Power iteration with two-sided bounds for two bosons and an impurity on the complete graph of five sites

The bonds ⟨ij⟩ are 1–2, 1–3, 1–4, 1–5, 2–3, 2–4, 2–5, 3–4, 3–5, 4–5. Two bosons hop with amplitude −t and an impurity with −t′. Two bosons on one site have energy U, and each boson on the impurity's site adds V. Enclose the lowest eigenvalue E₀ for
  (a) t = 1; t′ = 4; U = 12; V = −4
  (b) t = 1; t′ = 2; U = 3; V = 6
  (c) t = 2; t′ = 4; U = −2; V = 1
  (d) t = 1; t′ = 4; U = 6; V = −1

Bounds are rounded outwards (lower ones down, upper ones up). Percentages come from the rounded numbers as printed.

(a) Let ψ depend on the particles' sites, in the order named. No off-diagonal element is positive, so by Perron–Frobenius some ground state is nonnegative and has every symmetry. Up to the site permutations (1 2 3 4 5) and (1 2), and exchanging the bosons, the amplitudes (with their weights) are ψ₁ on [1,1,1] (5), ψ₂ on [1,1,2] (20), ψ₃ on [1,2,1] (40), ψ₄ on [1,2,3] (60). The weight w counts the configurations that share an amplitude. H is symmetric for the squared norm Σ wψ², and ⟨H⟩ = Σ wψ(Hψ)/Σ wψ². On the amplitudes, H acts as
  (Hψ)₁ = 4ψ₁ − 16ψ₂ − 8ψ₃
  (Hψ)₂ = −4ψ₁ − 2ψ₃ − 6ψ₄
  (Hψ)₃ = −ψ₁ − ψ₂ − 11ψ₃ − 15ψ₄
  (Hψ)₄ = −2ψ₂ − 10ψ₃ − 12ψ₄

For any positive ψ, E₀ lies between the least and the greatest ratio Hψ/ψ (Collatz–Wielandt), taken entry by entry. A well-chosen constant minus H amplifies the ground state. Apply 2 − H repeatedly, removing common factors. Each row gives valid bounds, rounded outwards, with the first entry that sets each, and the best are kept:
ψ | Hψ | least ratio | greatest ratio
(1, 1, 1, 1) | (−20, −12, −28, −24) | −28.0000 (ψ₃) | −12.0000 (ψ₂)
(11, 7, 15, 13) | (−188, −152, −378, −320) | −25.2000 (ψ₃) | −17.0909 (ψ₁)
(105, 83, 204, 173) | (−2540, −1866, −5027, −4282) | −24.7515 (ψ₄) | −22.4819 (ψ₂)
The last ψ has ⟨H⟩ = −89898540/3653285 ≤ −24.6075.

Hence −24.7515 ≤ E₀ ≤ −24.6075, a gap of 0.70% of the trial energy's depth below the best unsymmetrized configuration (at −4). Numerically (uncertified) E₀ ≈ −24.6160, so the lower bound has 94% of the slack.

(b) Now
  (Hψ)₁ = 15ψ₁ − 8ψ₂ − 8ψ₃
  (Hψ)₂ = −2ψ₁ − 3ψ₂ − 2ψ₃ − 6ψ₄
  (Hψ)₃ = −ψ₁ − ψ₂ + ψ₃ − 9ψ₄
  (Hψ)₄ = −2ψ₂ − 6ψ₃ − 8ψ₄

Apply 10 − H repeatedly:
ψ | Hψ | least ratio | greatest ratio
(1, 1, 1, 1) | (−1, −13, −10, −16) | −16.0000 (ψ₄) | −1.0000 (ψ₁)
(11, 23, 20, 26) | (−179, −287, −248, −374) | −16.2728 (ψ₁) | −12.4000 (ψ₃)
(289, 517, 448, 634) | (−3385, −6829, −6064, −8794) | −13.8707 (ψ₄) | −11.7128 (ψ₁)
The last ψ has ⟨H⟩ = −518693825/37908905 ≤ −13.6826.

Hence −13.8707 ≤ E₀ ≤ −13.6826, a gap of 1.4% of the trial energy's depth below the best unsymmetrized configuration (at 0). Numerically E₀ ≈ −13.6896, so the lower bound has 96% of the slack.

(c) Now
  (Hψ)₁ = −16ψ₂ − 16ψ₃
  (Hψ)₂ = −4ψ₁ − 14ψ₂ − 4ψ₃ − 12ψ₄
  (Hψ)₃ = −2ψ₁ − 2ψ₂ − 9ψ₃ − 18ψ₄
  (Hψ)₄ = −4ψ₂ − 12ψ₃ − 16ψ₄

Apply −8 − H repeatedly:
ψ | Hψ | least ratio | greatest ratio
(1, 1, 1, 1) | (−32, −34, −31, −32) | −34.0000 (ψ₂) | −31.0000 (ψ₃)
(24, 26, 23, 24) | (−784, −840, −739, −764) | −32.6667 (ψ₁) | −31.8333 (ψ₄)
(592, 632, 555, 572) | (−18992, −20300, −17739, −18340) | −32.1203 (ψ₂) | −31.9621 (ψ₃)
The last ψ has ⟨H⟩ = −1336042920/41692840 ≤ −32.0449.

Hence −32.1203 ≤ E₀ ≤ −32.0449, a gap of 0.25% of the trial energy's depth below the best unsymmetrized configuration (at −2). Numerically E₀ ≈ −32.0450, so the lower bound has over 99% of the slack.

(d) Now
  (Hψ)₁ = 4ψ₁ − 16ψ₂ − 8ψ₃
  (Hψ)₂ = −4ψ₁ − 6ψ₂ − 2ψ₃ − 6ψ₄
  (Hψ)₃ = −ψ₁ − ψ₂ − 8ψ₃ − 15ψ₄
  (Hψ)₄ = −2ψ₂ − 10ψ₃ − 12ψ₄

Apply −4 − H repeatedly:
ψ | Hψ | least ratio | greatest ratio
(1, 1, 1, 1) | (−20, −18, −25, −24) | −25.0000 (ψ₃) | −18.0000 (ψ₂)
(16, 14, 21, 20) | (−328, −310, −498, −478) | −23.9000 (ψ₄) | −20.5000 (ψ₁)
(132, 127, 207, 199) | (−3160, −2898, −4900, −4712) | −23.9394 (ψ₁) | −22.8188 (ψ₂)
The last ψ has ⟨H⟩ = −106279800/4499720 ≤ −23.6192.

Hence −23.9 ≤ E₀ ≤ −23.6192, a gap of 1.2% of the trial energy's depth below the best unsymmetrized configuration (at −1). Numerically E₀ ≈ −23.6219, so the lower bound has over 99% of the slack.